Delsarte–Yudin and Cohn–Woo three-point bounds for 54 particles on the sphere S⁶ with the long-range repulsion −r

N = 54 classical particles lie on the unit sphere in ℝ⁷, and r is the chord between two. The energy E sums −r over all 1431 pairs, and E₀ is its minimum.

Bounds are rounded outwards (lower ones down, upper ones up). The percentages that pairs and triples leave or close come from the printed bounds, and shares of the slack are rounded so that they add up.

With t = x·y = 1 − r²/2, a pair has f(t) = −(2 − 2t)^(1/2). The zonal polynomials of S⁶ are P₁ = t, P₂ = (7t² − 1)/6, P₃ = (3t³ − t)/2, P₄ = (33t⁴ − 18t² + 1)/16, P₅ = (143t⁵ − 110t³ + 15t)/48, … By the addition theorem, each structure factor S_k = 1 + (1/27) Σ_pairs P_k(t) is a sum of squares. For h = Σ c_k P_k,
E = 1458 c₀ − 27 h(1) + Σ_pairs (f − h) + 27 Σ_(k≥1) c_k S_k,
so E₀ ≥ 1458 c₀ − 27 h(1) if h ≤ f and c₁, c₂, … ≥ 0.

Where should h touch f? The uniform moments are ⟨t^j⟩ = 0, 1/7, 0, 1/21, 0, … If S₁ to S_m vanished, a particle's 53 partners would have Σ t^j = 54⟨t^j⟩ − 1 = −1, 47/7, −1, 11/7, −1, … up to j = m. Rule m, the Gauss or Radau quadrature for these sums, puts w partners at each root t of a polynomial. As f's derivatives are nonnegative, its Hermite interpolant there is an h ≤ f. Each has c_k ≥ 0, and proves E₀ ≥ 27 Σ w f. The last column is the rule's own 1 + Σ w P_(m+1)(t), which no real configuration can make negative. All entries are calculated from the unrounded t and w.
m | polynomial | t (w) | f(t) | lower bound | S_(m+1)
1 | 53t + 1 | −0.019 (53) | −1.427 | −2042.8 | −7.8
2 | (t + 1)(91t − 10) | −1 (6.15), 0.110 (46.85) | −2.000, −1.334 | −2019.84 | −7.6
3 | 161t² + 21t − 20 | −0.424 (23.07), 0.293 (29.93) | −1.687, −1.189 | −2011.896 | −1.3
4 | (t + 1)(90t² + t − 10) | −1 (0.93), −0.339 (25.71), 0.328 (26.36) | −2.000, −1.636, −1.159 | −2011.3430 | 0.17
At m = 5, 57t³ + 63t² − 5t − 7 has a root outside (−1, 1). Rule 4 has S₆ = 3.7, S₇ = −0.0051, S₈ = 0.90, S₉ = 0.11, S₁₀ = 2.3. Imposing S_k ≥ 0 up to k = 18 gives −2011.3428.

For an explicit h of degree 4, round the nodes to −1, −0.35, −0.35, 0.35, 0.35 (doubled where h is tangent). Calculated unrounded and shown to 6 decimals, f's divided differences are
order 0: −2, −1.643168, −1.643168, −1.140175, −1.140175
order 1: 0.548973, 0.608581, 0.71856, 0.877058
order 2: 0.091704, 0.157114, 0.226425
order 3: 0.048452, 0.099016
order 4: 0.037455
h = −2 + 0.548973(t + 1) + 0.091704(t + 1)(t + 0.35) + 0.048452(t + 1)(t + 0.35)² + 0.037455(t + 1)(t + 0.35)²(t − 0.35)
= −1.414601 + 0.706431t + 0.182593t² + 0.099016t³ + 0.037455t⁴
= −1.386733 + 0.739436 P₁ + 0.17402 P₂ + 0.066011 P₃ + 0.01816 P₄.
Here f − h = (t + 1)(t + 0.35)²(t − 0.35)² f⁽⁵⁾(ξ)/120 ≥ 0, h(1) = −0.389106 and E₀ ≥ −2011.36.

Could real particles follow rule 4? Call its shells A, B, C. The polynomials ℓ_a = Σ ℓ_ak P_k that are 1 on shell a and 0 on the others are 0.0362 + 0.0127 P₁ + 0.9765 P₂, 0.4196 − 1.525 P₁ − 1.9446 P₂, 0.5442 + 1.5123 P₁ + 0.9682 P₂. Sums of their products would be uniform averages, so a pair in shell c, at t, would carry 54 Σ ℓ_ak ℓ_bk P_k(t)/n_k − ℓ_a(1)δ_bc − ℓ_b(1)δ_ac triangles with the other sides a and b, where n_k = 1, 7, 27 counts harmonics. The table uses the unrounded t and ℓ, and takes each triangle on one of its sides.
ab on c | Gram determinant | count
AA on A | −4 | −0.074
AB on A | −1.793 | 0.221
AC on A | −0.452 | −0.219
BB on A | −0.46 | −0.868
BC on A | −0.0001 | 26.358
CC on A | −0.43 | 0.222
BB on B | 0.577 | 9.282
BC on B | 0.738 | 15.46
CC on B | 0.597 | 9.95
CC on C | 0.748 | 15.649
The count is negative for AA on A, AC on A and BB on A. The count is positive, although a negative determinant forbids the triangle, for AB on A, BC on A and CC on A.

For three distinct particles x, y, z let u = x·y, v = x·z, p = y·z − uv and q = (1 − u²)(1 − v²). The zonal polynomials of the azimuths about x become Q₀ = 1, Q₁ = p, Q₂ = (6p² − q)/5, Q₃ = (8p³ − 3pq)/5, Q₄ = (80p⁴ − 48p²q + 3q²)/35, Q₅ = (24p⁵ − 20p³q + 3pq²)/7, … Averaged over triples, M_k[i, j] = 52⟨u^i v^j Q_k⟩ + ⟨u^(i+j) (1 − u²)^k⟩ is positive semidefinite, by the same addition theorem, and the Gram determinant requires q ≥ p². A semidefinite program adds this up to total degree D, and interval arithmetic verifies its bound.
D | moments | nearest shells t (w) with w > 0.06, uncertified | lower bound | seconds
8 | 40 | −1 (0.6), −0.95 (0.4), −0.34 (25.7), 0.16 (0.1), 0.33 (26.2) | −2011.3357 | 0.1
10 | 66 | −1 (0.8), −0.84 (0.2), −0.34 (24.9), −0.2 (0.9), 0.33 (26.2) | −2011.3273 | 0.8
12 | 101 | …, −0.68 (0.3), −0.44 (1), −0.33 (24.5), 0.18 (0.5), 0.33 (25.8) | −2011.3234 | 0.8
14 | 146 | …, −0.61 (0.4), −0.33 (25.2), −0.09 (0.2), 0.22 (0.8), 0.33 (25.4) | −2011.3203 | 2.8
16 | 203 | −1 (0.9), −0.62 (0.4), −0.33 (25.4), 0.21 (0.7), 0.33 (25.6) | −2011.3197 | 9.2

The best of 1000 numerical descents has, numerically, 6 kinds of site (15 + 15 + 10 + 10 + 3 + 1), with t from −0.998 to 0.425. Its verified energy gives −2011.3197 ≤ E₀ ≤ −2011.2507. Random positions average −1982.34, so the correlation energy (the amount that the upper bound saves) is 28.91. Pairs alone leave 0.32% of the correlation energy. Triples close 7.7% of that at D = 8, 16.8% at D = 10, 21.1% at D = 12, 24.4% at D = 14 and 25.1% at D = 16, leaving 0.24%.

At D = 10 the gain over pairs (uncertified) falls to 95% without M₀, 14% without M₁, 32% without M₂ and 24% without M₃. It stays above 95% without any one of q ≥ p², M₄ and M₅. At D = 16, S₁ to S₈ are 0, 0, 0, 0.026, 0.19, 3.6, 0.089, 0.89 in the relaxed optimum (where 0 means under 10⁻⁴) and 5.4×10⁻⁸, 0.00040, 0.017, 0.071, 0.16, 3.6, 0.11, 0.91 in the trial. On the trial, the certificate's slack comes from M₃ (38%), M₂ (27%), penalized triangles (13%), M₄ (10%), M₀ (6%) and smaller terms (6%). No pair's slack can exceed the gap, so interval bounds on it show that a ground state has every r ≥ 0.09.